Three-spin clusters in a Heisenberg magnet on a tree of nine sites

Site i has spin sᵢ and spin vector Sᵢ (ħ = 1). Enclose the lowest eigenvalue E₀ of
  (a) H = 3S₁·S₂ + 2S₂·S₃ + 2S₃·S₄ + 5S₃·S₅ + 2S₅·S₆ + 5S₅·S₇ + 5S₇·S₈ + 2S₈·S₉, with all spins 1/2
  (b) H = 4S₁·S₂ + 2S₂·S₃ + 2S₃·S₄ + S₃·S₅ + S₅·S₆ + S₅·S₇ + 4S₇·S₈ + 2S₈·S₉, with all spins 1/2
  (c) H = 4S₁·S₂ − S₂·S₃ − S₃·S₄ + 3S₃·S₅ + 3S₅·S₆ + 4S₅·S₇ + 4S₇·S₈ − S₈·S₉, with all spins 1/2

Bounds are rounded outwards (lower ones down, upper ones up). Percentages come from the rounded numbers as printed.

(a) Giving each term its own lowest eigenvalue, E₀ ≥ −39/2. On the doublets of three spins ½, the swaps 2Sᵢ·Sⱼ + ½ act as reflections in mirrors 60° apart. So a cluster with couplings u, v, w has the levels −(u + v + w)/4 ± R/2, with R² = u² + v² + w² − uv − uw − vw, and a quartet at (u + v + w)/4. Split H into these parts:
  3S₁·S₂ + 2S₂·S₃ has R² = 9 + 4 − 6 = 7, minimum −5/4 − √7/2
  2S₃·S₄ + 2S₃·S₅ has R² = 4 + 4 − 4 = 4, minimum −2
  (3/2)S₃·S₅ + (3/2)S₅·S₆ has R² = 9/4 + 9/4 − 9/4 = 9/4, minimum −3/2
  (3/2)S₃·S₅ + (3/2)S₅·S₇ has R² = 9/4, minimum −3/2
  (1/2)S₅·S₆ + (1/2)S₅·S₇ has R² = 1/4 + 1/4 − 1/4 = 1/4, minimum −1/2
  3S₅·S₇ + 3S₇·S₈ has R² = 9 + 9 − 9 = 9, minimum −3
  2S₇·S₈ + 2S₈·S₉ has R² = 4, minimum −2
The shared terms add up: 2 + 3/2 + 3/2 = 5 for S₃·S₅; 3/2 + 1/2 = 2 for S₅·S₆; 3/2 + 1/2 + 3 = 5 for S₅·S₇; 3 + 2 = 5 for S₇·S₈. So E₀ ≥ −47/4 − √7/2 ≥ −13.0729.

For an upper bound, take 4a − 3b + 2c, where a = (1,2)(3,5)(4,9)(7,8), b = (1,2)(3,4)(5,7)(8,9), c = (1,2)(3,4)(5,6)(7,8) are products of singlets (↑↓ − ↓↑)/√2, with the free spin up. Between two of them, Sᵢ·Sⱼ is −3/4 or 3/4 times the overlap if their bonds link i to j in an odd or even number of steps, and otherwise 0. So
  ⟨a|H|a⟩ = (3/4)(−3 − 5 − 5) = −39/4
  ⟨a|b⟩ = −1/4, ⟨a|H|b⟩ = (−3/16)(−3 − 2 − 5 − 5 − 5 − 2) = 33/8
  ⟨a|c⟩ = 1/4, ⟨a|H|c⟩ = (3/16)(−3 − 2 − 5 − 2 − 5) = −51/16
  ⟨b|H|b⟩ = (3/4)(−3 − 2 − 5 − 2) = −9
  ⟨b|c⟩ = −1/4, ⟨b|H|c⟩ = (−3/16)(−3 − 2 − 2 − 5 − 5 − 2) = 57/16
  ⟨c|H|c⟩ = (3/4)(−3 − 2 − 2 − 5) = −9
and ⟨H⟩ = [16·(−39/4) − 24·(33/8) + 16·(−51/16) + 9·(−9) − 12·(57/16) + 4·(−9)]/[16 − 24·(−1/4) + 16·(1/4) + 9 − 12·(−1/4) + 4] = −621/56 ≤ −11.0892.

Hence −13.0729 ≤ E₀ ≤ −11.0892, a gap of 18% of the trial energy's depth below the spectrum's mean (at 0). Numerically (uncertified) E₀ ≈ −11.6477, so the lower bound has 72% of the slack.

(b) Term by term, E₀ ≥ −51/4. Split H into these parts:
  4S₁·S₂ + 2S₂·S₃ has R² = 16 + 4 − 8 = 12, minimum −3/2 − √3
  2S₃·S₄ + S₃·S₅ has R² = 4 + 1 − 2 = 3, minimum −3/4 − √3/2
  S₅·S₆ + (1/2)S₅·S₇ has R² = 1 + 1/4 − 1/2 = 3/4, minimum −3/8 − √3/4
  (1/2)S₅·S₇ + (3/4)S₇·S₈ has R² = 1/4 + 9/16 − 3/8 = 7/16, minimum −5/16 − √7/8
  (13/4)S₇·S₈ + 2S₈·S₉ has R² = 169/16 + 4 − 13/2 = 129/16, minimum −21/16 − √129/8
Here 1/2 + 1/2 = 1 for S₅·S₇; 3/4 + 13/4 = 4 for S₇·S₈. So E₀ ≥ −9.0316.

For an upper bound, take 5a − 2b − c, where a = (1,2)(3,4)(5,6)(7,8), b = (1,2)(3,4)(5,6)(8,9), c = (1,4)(2,3)(5,6)(7,8). So
  ⟨a|H|a⟩ = (3/4)(−4 − 2 − 1 − 4) = −33/4
  ⟨a|b⟩ = −1/2, ⟨a|H|b⟩ = (−3/8)(−4 − 2 − 1 − 4 − 2) = 39/8
  ⟨a|c⟩ = −1/2, ⟨a|H|c⟩ = (−3/8)(−4 − 2 − 2 − 1 − 4) = 39/8
  ⟨b|H|b⟩ = (3/4)(−4 − 2 − 1 − 2) = −27/4
  ⟨b|c⟩ = 1/4, ⟨b|H|c⟩ = (3/16)(−4 − 2 − 2 − 1 − 4 − 2) = −45/16
  ⟨c|H|c⟩ = (3/4)(−2 − 1 − 4) = −21/4
and ⟨H⟩ = [25·(−33/4) − 20·(39/8) − 10·(39/8) + 4·(−27/4) + 4·(−45/16) − 21/4]/[25 − 20·(−1/2) − 10·(−1/2) + 4 + 4·(1/4) + 1] = −198/23 ≤ −8.6086.

Hence −9.0316 ≤ E₀ ≤ −8.6086, a gap of 4.9% of the trial energy's depth below the spectrum's mean (at 0). Numerically E₀ ≈ −8.7622, so the lower bound has 64% of the slack.

(c) Term by term, E₀ ≥ −57/4. Split H into these parts:
  −S₃·S₄ ≥ −1/4
  −S₈·S₉ ≥ −1/4
  4S₁·S₂ − S₂·S₃ has R² = 16 + 1 + 4 = 21, minimum −3/4 − √21/2
  3S₃·S₅ + 3S₅·S₆ has R² = 9 + 9 − 9 = 9, minimum −3
  4S₅·S₇ + 4S₇·S₈ has R² = 16 + 16 − 16 = 16, minimum −4
So E₀ ≥ −33/4 − √21/2 ≥ −10.5413.

For an upper bound, take −2a + 3b + 2c − d, where a = (1,2)(3,5)(6,9)(7,8), b = (1,2)(3,9)(5,6)(7,8), c = (1,2)(3,8)(5,7)(6,9), d = (1,2)(3,5)(6,8)(7,9). So
  ⟨a|H|a⟩ = (3/4)(−4 − 3 − 4) = −33/4
  ⟨a|b⟩ = −1/2, ⟨a|H|b⟩ = (−3/8)(−4 − 3 − 3 − 4) = 21/4
  ⟨a|c⟩ = −1/2, ⟨a|H|c⟩ = (−3/8)(−4 − 3 − 4 − 4) = 45/8
  ⟨a|d⟩ = 1/2, ⟨a|H|d⟩ = (3/8)(−4 − 3 − 4 − 1) = −9/2
  ⟨b|H|b⟩ = (3/4)(−4 − 3 − 4) = −33/4
  ⟨b|c⟩ = 1/4, ⟨b|H|c⟩ = (3/16)(−4 − 3 − 3 − 4 − 4 − 1) = −57/16
  ⟨b|d⟩ = −1/4, ⟨b|H|d⟩ = (−3/16)(−4 − 3 − 3 − 4 − 4 − 1) = 57/16
  ⟨c|H|c⟩ = (3/4)(−4 − 4) = −6
  ⟨c|d⟩ = −1/4, ⟨c|H|d⟩ = (−3/16)(−4 − 3 − 3 − 4 − 4 − 1) = 57/16
  ⟨d|H|d⟩ = (3/4)(−4 − 3) = −21/4
and ⟨H⟩ = [4·(−33/4) − 12·(21/4) − 8·(45/8) + 4·(−9/2) + 9·(−33/4) + 12·(−57/16) − 6·(57/16) + 4·(−6) − 4·(57/16) − 21/4]/[4 − 12·(−1/2) − 8·(−1/2) + 4·(1/2) + 9 + 12·(1/4) − 6·(−1/4) + 4 − 4·(−1/4) + 1] = −2727/284 ≤ −9.6021.

Hence −10.5413 ≤ E₀ ≤ −9.6021, a gap of 9.8% of the trial energy's depth below the spectrum's mean (at 0). Numerically E₀ ≈ −9.8305, so the lower bound has 76% of the slack.